Weighted clusters for the spin-1 Heisenberg model on a modulated diamond lattice, J = (−0.5, 0.4, −1)

Spins 1 sit on an infinite diamond lattice with a periodic pattern of couplings. Its 3D cell has four sites (A1, A2, B1, B2), and A2(−1,0,0) is A2 shifted by (−1,0,0) cells. Each cell's eight bonds form three symmetry classes:
class 1, J₁ = −0.5: A1–A2, A1–A2(−1,0,0), A1–A2(0,−1,0) (making sheets)
class 2, J₂ = 0.4: A1–B1, A2–B2(0,1,−1) (making dimers)
class 3, J₃ = −1: B1–B2, B1–B2(1,0,0), B1–B2(0,1,0) (making sheets)
H = Σ J Sᵢ·Sⱼ counts each bond once, with ħ = 1. Bound the ground-state energy per site, e.

Bounds are rounded outwards (lower ones down, upper ones up), and a tiny safety margin can shift even round values. Gaps and percentages come from the printed numbers.

Let c₁, c₂, c₃ be the means of ⟨S·S⟩ over each class. Then e = −0.375 c₁ + 0.2 c₂ − 0.75 c₃. Adding angular momenta shows −c₁ ≥ −1 on a bond, c₂ ≥ −2 on a bond and −c₃ ≥ −1 on a bond. Multiplying by 0.375, 0.2 and 0.75 and summing gives e ≥ −1.5250.

Any state bounds e from above. These repeat a unit along the given cell vectors, perhaps with commuting or disjoint gates on top, so that interval arithmetic can evaluate them on the infinite lattice.
optimized unit | repeated by | e ≤
four unentangled spins | (1,0,0) (0,1,0) (0,0,1) | −1.325 + 10⁻⁶
four spins with 8 commuting gates exp(−iθSᶻSᶻ), one a bond, in local axes | (1,0,0) (0,1,0) (0,0,1) | −1.3412
one 8-site cluster | (1,0,0) (1,−1,1) (1,−2,0) | −1.3423
one 10-site and one 2-site cluster joined by four 3-site gates | (2,−1,0) (1,0,1) (1,−2,0) | −1.3430

For Anderson's cluster bound, spread one cell's total couplings, −1.5 for c₁, 0.8 for c₂ and −3 for c₃, over the matching terms in a cluster, to make an operator W. Averaged over its symmetry copies, ⟨W⟩ = 4e in the ground state, so e ≥ λ/4 for its lowest eigenvalue λ. The weights can be tuned, and other terms added with weights that cancel over equivalent places, since neither changes that average. These are five of 26 clusters tried with tuned weights, each the best trade-off of bound and simplicity in its size range, except IV, picked as a weaker contrast:
I, a class-3 bond with two of its six neighbours and two further sites: B1, B2, A1, A2(0,−1,1), A2, A1(0,−1,1)
II, a hexagon with one of its twelve neighbours: A1, A2, A1(1,0,0), B1(1,0,0), B2(1,0,0), B1, A2(1,−1,1)
III, a class-1 bond with two of its six neighbours and four further sites: A1, A2, B1, B2(0,1,−1), B1(0,0,−1), B2(1,0,0), B2(0,1,0), B1(−1,1,−1)
IV, A1 with its four neighbours and three further sites: A1, B1, A2, A2(−1,0,0), A2(0,−1,0), B2, B2(1,0,0), B2(0,1,0)
V, a class-1 bond with two of its six neighbours and six further sites: A1, A2, B1, B2(0,1,−1), B2, B1(0,1,−1), B1(0,0,−1), B2(1,0,0), B2(0,1,0), B1(−1,1,−1)

The table has certified lower bounds on e, with the number of free weights in brackets. The gap is from a row's best bound to the best trial state's energy, relative to that energy's magnitude, 1.3430.
cluster | sites | bonds by class | equal weights | tuned weights | added pair terms | added four-site terms | gap | seconds
I | 6 | 2+2+1 | −1.3894 | none free | none free | none free | 3.5% | <0.1
II | 7 | 2+3+2 | −1.3893 | −1.3893 (1) | −1.3886 (4) | none free | 3.4% | 0.2
III | 8 | 1+2+4 | −1.3764 | none free | none free | none free | 2.5% | <0.1
IV | 8 | 3+1+3 | −1.3918 | none free | none free | none free | 3.6% | 0.1
V | 10 | 1+2+6 | −1.3702 | −1.3702 (1) | −1.3702 (8) | not run | 2.0% | 4
The 7 sites of II beat the 8 of IV by 0.0032.

Number the sites of III from 1 to 8. Equal weights put −1.5 for c₁ on 1–2; 0.4 for c₂ on 1–3, 2–4; −0.75 for c₃ on 3–6, 3–7, 4–5, 4–8. For total Sᶻ = 2, 3, 4, 5, 6, W's lowest levels are −5.5055, −5.5055, −5.5055, −5.1843, −4.7819, and no other sector goes below the least of them. Interval Cholesky factorization proves W ≥ −5.5055, so e ≥ −1.3764.

The best lower bound is the table's entry for V with equal weights, whose certificate isn't printed. So −1.3702 ≤ e ≤ −1.3430, which is 0.0180 to 0.0452 below the unentangled state's −1.325. Quantum Monte Carlo on 1024 sites at temperature 1/20 gives an uncertified −1.3463 ± 0.0004, 88% of the way from the lower bound to the upper.
uncertified mean | optimum of cluster V | best trial state | difference × coefficient in e
c₁ | 0.9831 | 0.9823 | 0.0003
c₂ | −1.3127 | −1.1704 | 0.0285
c₃ | 0.9852 | 0.9874 | −0.0017
The last column adds up to 0.0271, which differs from cluster V's gap of 0.0272 owing to rounding.

Reusing cluster III, without added terms, at other values of J₂ gives these bounds, beside its uncertified means:
J₂ | e ≥ | c₁ | c₂ | c₃
−0.2 | −1.2251 | 1.00 | 1.00 | 1.00
0 | −1.1251 | 1.00 | −0.06 | 1.00
0.2 | −1.2465 | 0.99 | −1.26 | 1.00
0.6 | −1.5133 | 0.96 | −1.40 | 0.98
0.8 | −1.6561 | 0.94 | −1.45 | 0.96
1.2 | −1.9561 | 0.89 | −1.54 | 0.93
Used as a trial state at another J₂, the original ground state has energy e + (0.5 c₂)(J₂ − 0.4), which can't be below that row's bound. Since e ≤ −1.3430, J₂ = 1.2 gives c₂ ≥ (−1.9561 + 1.3430)/0.4 ≥ −1.533 and J₂ = 0 gives c₂ ≤ (−1.1251 + 1.3430)/(−0.2) ≤ −1.089.